The ground-state spin of Mn₆Fe as a vertex-sharing double cubane

Sites 1, 2, 3, 5, 6, 7 are Mn³⁺ (s = 2); site 4 is Fe³⁺ (s = 5/2). H = Σ J Sᵢ·Sⱼ over 12 bonds (model values, cm⁻¹):
J = 20 on 1–4, 2–4, 3–4, 4–5, 4–6, 4–7
J = 4 on 1–2, 1–3, 2–3, 5–6, 5–7, 6–7
Without diagonalizing, which total spin from 1/2 to 29/2 has the least energy E(S)? M is the total Sᶻ.

Bounds are rounded outwards (lower ones down, upper ones up). Differences and the percentage come from the printed bounds.

Lieb–Mattis fails on the loop 1–2–3–1, with its 3 antiferromagnetic bonds. A best collinear state turns 4 down and frustrates 1–2, 1–3, 2–3, 5–6, 5–7, 6–7, for an energy −696 + 2×96 = −504 and |M| = 19/2.

S(A) sums the spins on the sites A, and a ⊗ b → c gives the sizes of two spins and of their sum. In a coupled state Sᵢ acts as gᵢS(A) (projection theorem), with g = 1 at first. Joining A to B adds the energy K times the product S(A)·S(B), where K = Σ J gᵢgⱼ over the bonds between them:
  Align S(1,2,3,5,6,7) to 12: g = 1/6, inner bonds 6×4×4 = 96.
  S(1,2,3,5,6,7) with S₄, 12 ⊗ 5/2 → 19/2: product (99.75 − 156 − 8.75)/2 = −32.5, K = 6×20×(1/6) = 20, energy −650.
So min E ≤ 96 − 650 = −554, with S = 19/2. DMRG finds nothing lower, which leaves E(19/2) ≤ −554. Any sector with a lower bound above that is out.

Split H − (4854/23)M into solvable pieces, whose minima add up to a lower bound. M′ is a piece's own M:
  (412/23) S₄·S(1,2,3,5,6,7) − (4326/23)M′ is least at 5/2 ⊗ 12 → 19/2: (412/23)×(−65/2) − (4326/23)×(19/2) = −2369
  (22/23) S(1,2,3)² − (264/23)M′ is least at spin 5: (22/23)×30 − (264/23)×5 = −660/23; likewise S(5,6,7)²
  (24/23) S(1,2,3,4)² − (264/23)M′ is least at spin 9/2: (24/23)×(99/4) − (264/23)×(9/2) = −594/23; likewise S(4,5,6,7)²
Bonds in several pieces get their full J: 48/23 + 44/23 = 4 on 1–2; 412/23 + 48/23 = 20 on 1–4 (and bonds equivalent by symmetry). The pieces' fields total 4326/23 + 2×264/23 = 4854/23 on every site. Subtract the squares' s(s+1) terms, 2076/23. The sum is −2369 − 2×660/23 − 2×594/23 − 2076/23 = −59071/23, so at M = S, E(S) ≥ −59071/23 + (4854/23)S. That reaches −554 at S ≈ 9.54, and excludes S ≥ 21/2.

A moment bound minimizes ⟨H⟩ requiring only ⟨O†O⟩ ≥ 0 for spin polynomials O of a given degree (at degree 3, scalars and vectors on connected sites), and that S² acts as S(S+1) in the moments used. Optimality adds two facts about a sector's lowest state: ⟨[H, Sᵢ·Sⱼ×Sₖ]⟩ = 0, and ⟨[O, [H, O]]⟩ ≥ 0 for O = Σ c Sᵢ·Sⱼ. Certified bounds on E(S) (costs are for S = 19/2), with a dash where one wasn't run:
S | multiplets | degree 1 (3 moments, <0.1 s) ≥ | degree 2 (19, <0.1 s) ≥ | + optimality (19, <0.1 s) ≥ | + degree 3 (62, 0.2 s) ≥ | trial ≤
1/2 | 555 | −283.62 | – | – | – | –
3/2 | 1020 | −337.61 | – | – | – | –
5/2 | 1325 | −387.01 | – | – | – | –
7/2 | 1440 | −433.81 | – | – | – | –
9/2 | 1380 | −478.39 | – | – | – | –
11/2 | 1190 | −520.86 | – | – | – | –
13/2 | 930 | −561.27 | −473.09 | – | – | –
15/2 | 660 | −599.63 | −502.05 | – | – | –
17/2 | 425 | −635.97 | −529.03 | −529.03 | −529.01 | −527.99
19/2 | 246 | −670.29 | −554.01 | −554.01 | −554.01 | −554.00
21/2 | 126 | −702.59 | −344.01 | −344.01 | −344.01 | −343.99
The spins not listed are already excluded.

Degree 1 removes S = 1/2 to 11/2; degree 2 removes S = 13/2, 15/2 and 17/2. E(19/2) is enclosed to 0.01 cm⁻¹ (0.0018% of 554). So the ground state has S = 19/2, as the collinear state suggests. The lowest level of another spin lies between −529.01 + 554 = 24.99 and −527.99 + 554.01 = 26.02 cm⁻¹ higher.

Uncertified mean ⟨Sᶻᵢ⟩ at M = S = 19/2 in the last relaxation (trial state in brackets): 1.96 (1.96) on {1,2,3,5,6,7}, −2.26 (−2.26) on {4}.